Pair creation of bosons on an open chain of six sites

The a are boson annihilation operators. Enclose the lowest eigenvalue E₀ of
  (a) H = 8a₁†a₁ + 8a₂†a₂ + 11a₃†a₃ + 11a₄†a₄ + 8a₅†a₅ + 8a₆†a₆ + (2a₁a₂ + 3a₂a₃ + 3a₃a₄ + 3a₄a₅ + 2a₅a₆ + h.c.)
  (b) H = 10a₁†a₁ + 8a₂†a₂ + 6a₃†a₃ + 6a₄†a₄ + 8a₅†a₅ + 10a₆†a₆ + (3a₁a₂ + 3a₂a₃ + 2a₃a₄ + 3a₄a₅ + 3a₅a₆ + h.c.)
  (c) H = 10a₁†a₁ + 6a₂†a₂ + 9a₃†a₃ + 9a₄†a₄ + 6a₅†a₅ + 10a₆†a₆ + (2a₁a₂ + 3a₂a₃ + a₃a₄ + 3a₄a₅ + 2a₅a₆ + h.c.)

Bounds are rounded outwards (lower ones down, upper ones up). Percentages come from the rounded numbers as printed.

(a) Write |A|² for A†A, and share each pair term between the squares of its two sites:
  |7a₁ + a₂†|² = 1 + 49a₁†a₁ + a₂†a₂ + (7a₁a₂ + h.c.)
  |a₁† + 7a₂ + a₃†|² = 2 + a₁†a₁ + 49a₂†a₂ + a₃†a₃ + (7a₁a₂ + a₃†a₁ + 7a₂a₃ + h.c.)
  |4a₂† + 20a₃ + 3a₄†|² = 25 + 16a₂†a₂ + 400a₃†a₃ + 9a₄†a₄ + (80a₂a₃ + 12a₄†a₂ + 60a₃a₄ + h.c.)
  |3a₃† + 20a₄ + 4a₅†|² = 25 + 9a₃†a₃ + 400a₄†a₄ + 16a₅†a₅ + (60a₃a₄ + 12a₅†a₃ + 80a₄a₅ + h.c.)
  |a₄† + 7a₅ + a₆†|² = 2 + a₄†a₄ + 49a₅†a₅ + a₆†a₆ + (7a₄a₅ + a₆†a₄ + 7a₅a₆ + h.c.)
  |a₅† + 7a₆|² = 1 + a₅†a₅ + 49a₆†a₆ + (7a₅a₆ + h.c.)
Subtracting these from H with weights 1/7, 1/7, 1/40, 1/40, 1/7, 1/7 leaves R, where
  280R = −590 + 240a₁†a₁ + 128a₂†a₂ + 177a₃†a₃ + 177a₄†a₄ + 128a₅†a₅ + 240a₆†a₆ − (40a₃†a₁ + 84a₄†a₂ + 84a₅†a₃ + 40a₆†a₄ + h.c.).
Its quadratic part is diagonally dominant, hence nonnegative, so E₀ ≥ −59/28 ≥ −2.1072.

For an upper bound, take (8 − a₁†a₂† − a₂†a₃† − a₃†a₄† − a₄†a₅† − a₅†a₆†)|0⟩. With amplitudes v₀ and vᵢⱼ, pair couplings g and frequencies ω, the energy is 2v₀Σ gᵢⱼvᵢⱼ + Σ (ωᵢ + ωⱼ)vᵢⱼ² over the squared norm. So ⟨H⟩ = [16·(−13) + 16 + 19 + 22 + 19 + 16]/69 = −116/69 ≤ −1.6811.

Hence −2.1072 ≤ E₀ ≤ −1.6811, a gap of 25% of the trial energy's depth below the vacuum (at 0). Numerically (uncertified) E₀ ≈ −1.9765, so the upper bound has 69% of the slack.

(b) Take
  |6a₁ + a₂†|² = 1 + 36a₁†a₁ + a₂†a₂ + (6a₁a₂ + h.c.)
  |3a₁† + 14a₂ + 3a₃†|² = 18 + 9a₁†a₁ + 196a₂†a₂ + 9a₃†a₃ + (42a₁a₂ + 9a₃†a₁ + 42a₂a₃ + h.c.)
  |3a₂† + 10a₃ + 2a₄†|² = 13 + 9a₂†a₂ + 100a₃†a₃ + 4a₄†a₄ + (30a₂a₃ + 6a₄†a₂ + 20a₃a₄ + h.c.)
  |2a₃† + 10a₄ + 3a₅†|² = 13 + 4a₃†a₃ + 100a₄†a₄ + 9a₅†a₅ + (20a₃a₄ + 6a₅†a₃ + 30a₄a₅ + h.c.)
  |3a₄† + 14a₅ + 3a₆†|² = 18 + 9a₄†a₄ + 196a₅†a₅ + 9a₆†a₆ + (42a₄a₅ + 9a₆†a₄ + 42a₅a₆ + h.c.)
  |a₅† + 6a₆|² = 1 + a₅†a₅ + 36a₆†a₆ + (6a₅a₆ + h.c.)
Subtracting these from H with weights 1/4, 1/28, 1/20, 1/20, 1/28, 1/4 leaves R, where
  140R = −432 + 95a₁†a₁ + 42a₂†a₂ + 67a₃†a₃ + 67a₄†a₄ + 42a₅†a₅ + 95a₆†a₆ − (45a₃†a₁ + 42a₄†a₂ + 42a₅†a₃ + 45a₆†a₄ + h.c.).
The quadratic part of 140R is 42|a₂ − a₄|² + 42|−a₃ + a₅|² + |−9a₁ + 5a₃|² + 14|a₁|² + |5a₄ − 9a₆|² + 14|a₆|², so E₀ ≥ −108/35 ≥ −3.0858.

For an upper bound, take (15 − 2a₁†a₂† − 3a₂†a₃† − 2a₃†a₄† − 3a₄†a₅† − 2a₅†a₆†)|0⟩. So ⟨H⟩ = [30·(−34) + 18·4 + 14·9 + 12·4 + 14·9 + 18·4]/255 = −192/85 ≤ −2.2588.

Hence −3.0858 ≤ E₀ ≤ −2.2588, a gap of 37% of the trial energy's depth below the vacuum (at 0). Numerically E₀ ≈ −2.9359, so the upper bound has 82% of the slack.

(c) Take
  |6a₁ + a₂†|² = 1 + 36a₁†a₁ + a₂†a₂ + (6a₁a₂ + h.c.)
  |a₁† + 10a₂ + 2a₃†|² = 5 + a₁†a₁ + 100a₂†a₂ + 4a₃†a₃ + (10a₁a₂ + 2a₃†a₁ + 20a₂a₃ + h.c.)
  |4a₂† + 16a₃ + a₄†|² = 17 + 16a₂†a₂ + 256a₃†a₃ + a₄†a₄ + (64a₂a₃ + 4a₄†a₂ + 16a₃a₄ + h.c.)
  |a₃† + 16a₄ + 4a₅†|² = 17 + a₃†a₃ + 256a₄†a₄ + 16a₅†a₅ + (16a₃a₄ + 4a₅†a₃ + 64a₄a₅ + h.c.)
  |2a₄† + 10a₅ + a₆†|² = 5 + 4a₄†a₄ + 100a₅†a₅ + a₆†a₆ + (20a₄a₅ + 2a₆†a₄ + 10a₅a₆ + h.c.)
  |a₅† + 6a₆|² = 1 + a₅†a₅ + 36a₆†a₆ + (6a₅a₆ + h.c.)
Subtracting these from H with weights 1/4, 1/20, 1/32, 1/32, 1/20, 1/4 leaves R, where
  160R = −330 + 152a₁†a₁ + 40a₂†a₂ + 123a₃†a₃ + 123a₄†a₄ + 40a₅†a₅ + 152a₆†a₆ − (16a₃†a₁ + 20a₄†a₂ + 20a₅†a₃ + 16a₆†a₄ + h.c.).
Its quadratic part is diagonally dominant, hence nonnegative, so E₀ ≥ −33/16 = −2.0625.

For an upper bound, take (16 − 2a₁†a₂† − 3a₂†a₃† − a₃†a₄† − 3a₄†a₅† − 2a₅†a₆†)|0⟩. So ⟨H⟩ = [32·(−27) + 16·4 + 15·9 + 18 + 15·9 + 16·4]/283 = −448/283 ≤ −1.5830.

Hence −2.0625 ≤ E₀ ≤ −1.5830, a gap of 30% of the trial energy's depth below the vacuum (at 0). Numerically E₀ ≈ −1.8732, so the upper bound has 61% of the slack.